A rational local energy for a quartic potential on the line

(a) A particle on the line has H = −d²/dx² + V with V = 4x⁴ (ħ²/2m = 1). E₀ is its lowest energy. Bound E₀ by Barta's inequality, with a polynomial factor in the positive function, and by a trial state.
(b) E₀ is its lowest energy among odd states. The rest is as in (a).

Bounds are rounded outwards (lower ones down, upper ones up). Gaps and percentages come from the rounded numbers as printed.

(a) The ground state has no node, so work among even states. By symmetry all formulas are written for x > 0.

If ψ > 0 and U = Hψ/ψ, the energy of any gψ is ∫ψ²(g′² + Ug²), so E₀ ≥ inf U.

Take ψ = φ = e^(−3x²/4). Then
  ψ′/φ = −3x/2
  ψ″/φ = 9x²/4 − 3/2
  U = 4x⁴ − 9x²/4 + 3/2
  U − 7/6 = 4x⁴ − 9x²/4 + 1/3 = 4(x² − 9/32)² + 13/768 ≥ 0
so E₀ ≥ 7/6 > 1.1666.

Take ψ = (1 + 3x²/4)φ with φ = e^(−31x²/20). Then
  ψ′/φ = −93x³/40 − 8x/5
  ψ″/φ = 2883x⁴/400 − 403x²/200 − 8/5
  U = (3x⁶ − 1283x⁴/400 + 403x²/200 + 8/5)/(1 + 3x²/4)
  (3x² + 4)(U − 79/50) = 12x⁶ − 1283x⁴/100 + 83x²/25 + 2/25 = 12x²(x² − 11/20)² + (37/100)(x² − 31/74)² + 223/14800 ≥ 0
so E₀ ≥ 79/50 = 1.58.

Take ψ = (1 + 6x²/5 + 13x⁴/25)φ with φ = e^(−51x²/25). Then
  ψ′/φ = −1326x⁵/625 − 352x³/125 − 42x/25
  ψ″/φ = 135252x⁶/15625 + 2754x⁴/3125 − 996x²/625 − 42/25
  U = (52x⁸/25 − 60252x⁶/15625 + 9746x⁴/3125 + 996x²/625 + 42/25)/(1 + 6x²/5 + 13x⁴/25)
  (13x⁴ + 30x² + 25)(U − 3317/2000) = 52x⁸ − 60252x⁶/625 + 22563x⁴/400 − 1983x²/200 + 43/80 = (x² − 1/8)²[52(x² − 263/325)² + 2824/8125] + 473x⁶/625 + 31x⁴/200 ≥ 0
so E₀ ≥ 3317/2000 = 1.6585.

Upper bound. The mean energy of any trial state is at least E₀. The state ψ = e^(−ax²/2) has ⟨xⁿ⁺²⟩/⟨xⁿ⟩ = (n + 1)/(2a), and kinetic energy a/2. So ⟨H⟩ = a/2 + 3/a², which has a minimum near a = 2.29, and a = 5/2 gives E₀ ≤ 5/4 + 12/25 = 173/100 = 1.73.

A more flexible state does better. Take ψ = (1 + x²)φ with φ = e^(−7x²/4), so that ψ′/φ = −7x³/2 − 3x/2. Averaging over the normalized φ², ⟨xⁿ⁺²⟩/⟨xⁿ⟩ = (n + 1)/7, so ⟨x²⟩ = 1/7, ⟨x⁴⟩ = 3/49, ⟨x⁶⟩ = 15/343 and ⟨x⁸⟩ = 15/343. Then
  norm = ⟨x⁴ + 2x² + 1⟩ = 3/49 + 2/7 + 1 = 66/49
  kinetic = ⟨49x⁶/4 + 21x⁴/2 + 9x²/4⟩ = 15/28 + 9/14 + 9/28 = 3/2
  potential = ⟨4x⁸ + 8x⁶ + 4x⁴⟩ = 60/343 + 120/343 + 12/49 = 264/343
and E₀ ≤ (3/2 + 264/343)/(66/49) = 519/308 < 1.6851.

So 1.6585 ≤ E₀ ≤ 1.6851, a gap of 1.6% of the zero-point energy. Numerically (uncertified) E₀ ≈ 1.68322. On the same scale the lower bounds 1.1666, 1.5800 and 1.6585 miss it by 31%, 6.1% and 1.5%, and the upper bounds 1.7300 and 1.6851 by 2.8% and 0.11%.

(b) Writing ψ = xf(|x|) makes f a radial function in 3 dimensions, with ∇²f = f″ + 2f′/x and weight x². Below, x stands for |x|.

If f > 0 and U = Hf/f, the energy of any gf is ∫f²(g′² + Ug²) with the same weight, so E₀ ≥ inf U.

Take f = φ = e^(−x²). Then
  f′/φ = −2x
  ∇²f/φ = 4x² − 6
  U = 4x⁴ − 4x² + 6
  U − 5 = 4x⁴ − 4x² + 1 = 4(x² − 1/2)² ≥ 0
so E₀ ≥ 5.

Take f = (1 + 3x²/4)φ with φ = e^(−41x²/24). Then
  f′/φ = −41x³/16 − 23x/12
  ∇²f/φ = 1681x⁴/192 − 451x²/72 − 23/4
  U = (3x⁶ − 913x⁴/192 + 451x²/72 + 23/4)/(1 + 3x²/4)
  (3x² + 4)(U − 287/50) = 12x⁶ − 913x⁴/48 + 1763x²/225 + 1/25 = 12x²(x² − 4/5)² + 43x⁴/240 + 7x²/45 + 1/25 ≥ 0
so E₀ ≥ 287/50 = 5.74.

Take f = (1 + 59x²/50 + 29x⁴/50)φ with φ = e^(−11x²/5). Then
  f′/φ = −319x⁵/125 − 359x³/125 − 51x/25
  ∇²f/φ = 7018x⁶/625 − 3267x⁴/625 − 673x²/125 − 153/25
  U = (58x⁸/25 − 4068x⁶/625 + 5767x⁴/625 + 673x²/125 + 153/25)/(1 + 59x²/50 + 29x⁴/50)
  (29x⁴ + 59x² + 50)(U − 149/25) = 116x⁸ − 8136x⁶/25 + 7213x⁴/25 − 2061x²/25 + 8 = 116(x⁴ − 1017x²/725 + 1/4)² + (243/625)(x² − 25/18)² + 33972x⁴/18125 ≥ 0
so E₀ ≥ 149/25 = 5.96.

Upper bound. The state f = e^(−ax²/2) has ⟨xⁿ⁺²⟩/⟨xⁿ⟩ = (n + 3)/(2a), and kinetic energy 3a/2. So ⟨H⟩ = 3a/2 + 15/a², which has a minimum near a = 2.71, and a = 8/3 gives E₀ ≤ 4 + 135/64 = 391/64 < 6.110.

A more flexible state does better. Take f = (1 + x²)φ with φ = e^(−15x²/8), so that f′/φ = −15x³/4 − 7x/4. Averaging over the normalized φ², ⟨xⁿ⁺²⟩/⟨xⁿ⟩ = 2(n + 3)/15, so ⟨x²⟩ = 2/5, ⟨x⁴⟩ = 4/15, ⟨x⁶⟩ = 56/225 and ⟨x⁸⟩ = 112/375. Then
  norm = ⟨x⁴ + 2x² + 1⟩ = 4/15 + 4/5 + 1 = 31/15
  kinetic = ⟨225x⁶/16 + 105x⁴/8 + 49x²/16⟩ = 7/2 + 7/2 + 49/40 = 329/40
  potential = ⟨4x⁸ + 8x⁶ + 4x⁴⟩ = 448/375 + 448/225 + 16/15 = 4784/1125
and E₀ ≤ (329/40 + 4784/1125)/(31/15) < 6.038.

So 5.960 ≤ E₀ ≤ 6.038, a gap of 1.3% of the height above the bottom of the well. Numerically (uncertified) E₀ ≈ 6.0316. On the same scale the lower bounds 5.000, 5.740 and 5.960 miss it by 17%, 4.8% and 1.2%, and the upper bounds 6.110 and 6.038 by 1.3% and 0.11%.